Casimir inequalities for a spin-(3/2, ½, 1) Heisenberg strip with three sites, one triangle and one square per cell

Each cell n ∈ ℤ has spins aₙ, bₙ and cₙ of lengths 3/2, ½ and 1 (ħ = 1), and

H = Σₙ [aₙ·bₙ + aₙ·aₙ₊₁ + aₙ·bₙ₊₁ + bₙ·cₙ + cₙ·cₙ₊₁ + cₙ·aₙ₊₂].

Bound the ground-state energy per cell, e, in exact rationals by adding angular momenta.

Bounds are rounded outwards (lower ones down, upper ones up), but a fraction's decimal after ≈ is rounded to the nearest. The gap and percentages come from the printed bounds, and the one after “at most” is rounded up.

Averaged over n, let x = ⟨aₙ·bₙ⟩, y = ⟨aₙ·aₙ₊₁⟩, z = ⟨aₙ·bₙ₊₁⟩, u = ⟨bₙ·cₙ⟩, v = ⟨cₙ·cₙ₊₁⟩ and w = ⟨cₙ·aₙ₊₂⟩, so that e = x + y + z + u + v + w. A block here is two groups of spins, with one coupling inside each and one between them. The pairs in a group of total length A add up to [A(A + 1) − Σs(s + 1)]/2, and groups of lengths A ≥ B have a scalar product in [−B(A + 1), AB]. A block's lowest level is a linear inequality on the means, and a linear program combines these.

Single bonds give x ≥ −5/4, y ≥ −15/4, z ≥ −5/4, u ≥ −1, v ≥ −2 and w ≥ −5/2, so e ≥ −5/4 − 15/4 − 5/4 − 1 − 2 − 5/2 = −47/4 = −11.75.

Blocks of three spins:
- (a₁ + a₂ + b₂)² ≥ 3/4 (spin ½ or more) puts its three pairs' sum at or above (3/4 − 2×15/4 − 3/4)/2, so x + y + z ≥ −15/4 (the last optimum had −25/4).
- c₁·(c₂ + a₃) ≥ −1×(5/2 + 1), so v + w ≥ −7/2 (was −9/2).
Then e = (x + y + z) + u + (v + w) ≥ −15/4 − 1 − 7/2 = −33/4 = −8.25. An optimal point is x = −1/4, y = −11/4, z = −3/4, u = −1, v = −3/2, w = −2.

Blocks of four spins:
- c₁·(b₁ + c₂ + a₃) ≥ −1×(3 + 1), so u + v + w ≥ −4 (was −9/2).
Then e = (x + y + z) + (u + v + w) ≥ −15/4 − 4 = −31/4 = −7.75. An optimal point is x = −1, y = −11/4, z = 0, u = −3/4, v = −5/4, w = −2. Such blocks of five or six gain nothing in x, y, z, u, v and w alone.

Bring in the uncoupled p = ⟨cₙ·aₙ₊₁⟩ and q = ⟨bₙ·aₙ₊₁⟩, which must cancel in the end:
- With a₁ + a₂ of length 0, 1, 2 or 3, 4 b₂·(a₁ + a₂) + a₁·a₂ is at least 0 − 15/4 = −15/4, −4 − 11/4 = −27/4, −6 − 3/4 = −27/4 or −8 + 9/4 = −23/4, so 4x + y + 4z ≥ −27/4.
- With a₂ + b₂ of length 1 or 2, (a₁ + a₃)·(a₂ + b₂) + 2 a₂·b₂ is at least −4 − 5/2 = −13/2 or −8 + 3/2 = −13/2, so 2x + 2y + z + q ≥ −13/2.
- a₃·(c₁ + a₂ + a₄ + b₄) ≥ −3/2×(9/2 + 1), so 2y + z + w ≥ −33/4.
- With c₂ + a₃ of length ½, 3/2 or 5/2, 5 (c₁ + a₄)·(c₂ + a₃) + 7 c₂·a₃ is at least −35/4 − 35/2 = −105/4, −105/4 − 7 = −133/4 or −175/4 + 21/2 = −133/4, so 5y + 5v + 10w + 7p ≥ −133/4.
- b₂·(a₁ + c₂) ≥ −½×(5/2 + 1), so z + u ≥ −7/4.
- c₂·(c₁ + b₂ + c₃ + a₄) ≥ −1×(4 + 1), so u + 2v + w ≥ −5 (was −21/4).
- With b₁ + c₁ of length ½ or 3/2, −a₂·(b₁ + c₁) + b₁·c₁ is at least −3/4 − 1 = −7/4 or −9/4 + 1/2 = −7/4, so u − p − q ≥ −7/4.
Then e = (3/26)(4x + y + 4z) + (7/26)(2x + 2y + z + q) + (1/13)(2y + z + w) + (1/26)(5y + 5v + 10w + 7p) + (5/26)(z + u) + (7/26)(u + v + w) + (7/26)(u + 2v + w) + (7/26)(u − p − q) ≥ −81/104 − 7/4 − 33/52 − 133/104 − 35/104 − 14/13 − 35/26 − 49/104 = −399/52 ≈ −7.6731. An optimal point is x = −9/52, y = −413/156, z = −133/156, u = −35/39, v = −1, w = −82/39, p = 67/78, q = −1/156.

All two-group blocks of up to six among nine consecutive spins (ordered a₁, b₁, c₁, a₂, …), with 24 unknowns, give e ≥ −6.8236 from 22 inequalities, a separate certificate that is not printed. The uncoupled p and q were picked with hindsight, by trying subsets of the means in this program's certificate.

From above, take products of blocks in which two groups at full length are coupled to their least total spin. The projection theorem gives the moments, and a bond between blocks has their product. Periods of 1, 2 and 3 cells were searched.
- Single spins, repeated every two cells: point a₁, b₁, c₂ up and c₁, a₂, b₂ down. Then x = 3/4, y = −9/4, z = −3/4, u = −1/2, v = −1 and w = −3/2, so e ≤ −21/4 = −5.25.
- Pairs: nothing lower was found.
- Up to four spins, repeated every two cells: couple a₁ + c₂ (spin 5/2) with b₂ to total spin 2, pointing up, so that ⟨a₁·b₂⟩ = −21/20, ⟨b₂·c₂⟩ = −7/10, ⟨aᶻ₁⟩ = 7/5, ⟨cᶻ₂⟩ = 14/15 and ⟨bᶻ₂⟩ = −1/3; likewise a₂ + c₃ with b₃, pointing down. Then x = 7/15, y = −49/25, z = −21/20, u = −7/10, v = −196/225 and w = −98/75, so e ≤ −4879/900 ≈ −5.4211.

Numerically, weighted clusters of 8 spins certify e ≥ −6.942 (0.3 s for the best cluster tried), and a matrix-product state of bond dimension 32 certifies e ≤ −6.347 (2 s). The gap between the rational bounds −6.8236 (from all two-group blocks) and −4879/900 is 1.402, about 22% of |e| ≈ 6.347. By the numerical bounds, the rational lower bound's own error is at most 34% of that gap.

The matrix-product state has x = 0.629, y = −2.527, z = −0.921, u = −0.638, v = −1.126, w = −1.765, p = 1.341 and q = −0.593 (uncertified). Its excess over −399/52, which includes its own error, is the sum of each inequality's slack times its multiplier:

inequality | slack | multiplier | product
4x + y + 4z ≥ −27/4 | 3.055 | 3/26 | 0.353
2x + 2y + z + q ≥ −13/2 | 1.190 | 7/26 | 0.320
2y + z + w ≥ −33/4 | 0.510 | 1/13 | 0.039
5y + 5v + 10w + 7p ≥ −133/4 | 6.722 | 1/26 | 0.259
z + u ≥ −7/4 | 0.191 | 5/26 | 0.037
u + v + w ≥ −4 | 0.471 | 7/26 | 0.127
u + 2v + w ≥ −5 | 0.345 | 7/26 | 0.093
u − p − q ≥ −7/4 | 0.364 | 7/26 | 0.098

These products, from the rounded means, add up to 1.326.

With coupling J on the w bonds, e = x + y + z + u + v + Jw. Keep to coupled pairs. Other blocks then matter too:
- c₂·(c₁ + b₂ + c₃) ≥ −1×(5/2 + 1), so u + 2v ≥ −7/2.
- a₃·(c₁ + a₂ + a₄) ≥ −3/2×(4 + 1), so 2y + w ≥ −15/2.

J | optimal x, y, z, u, v, w | e ≥
0 to 1/2 | −3/4, −11/4, −1/4, −1, −5/4, −3/2 | −6 − (3/2)J
1/2 to 11/8 | −3/4, −11/4, −1/4, −1, −1, −2 | −23/4 − 2J
11/8 to 4 | −3/4, −5/2, −5/16, −1/2, −1, −5/2 | −81/16 − (5/2)J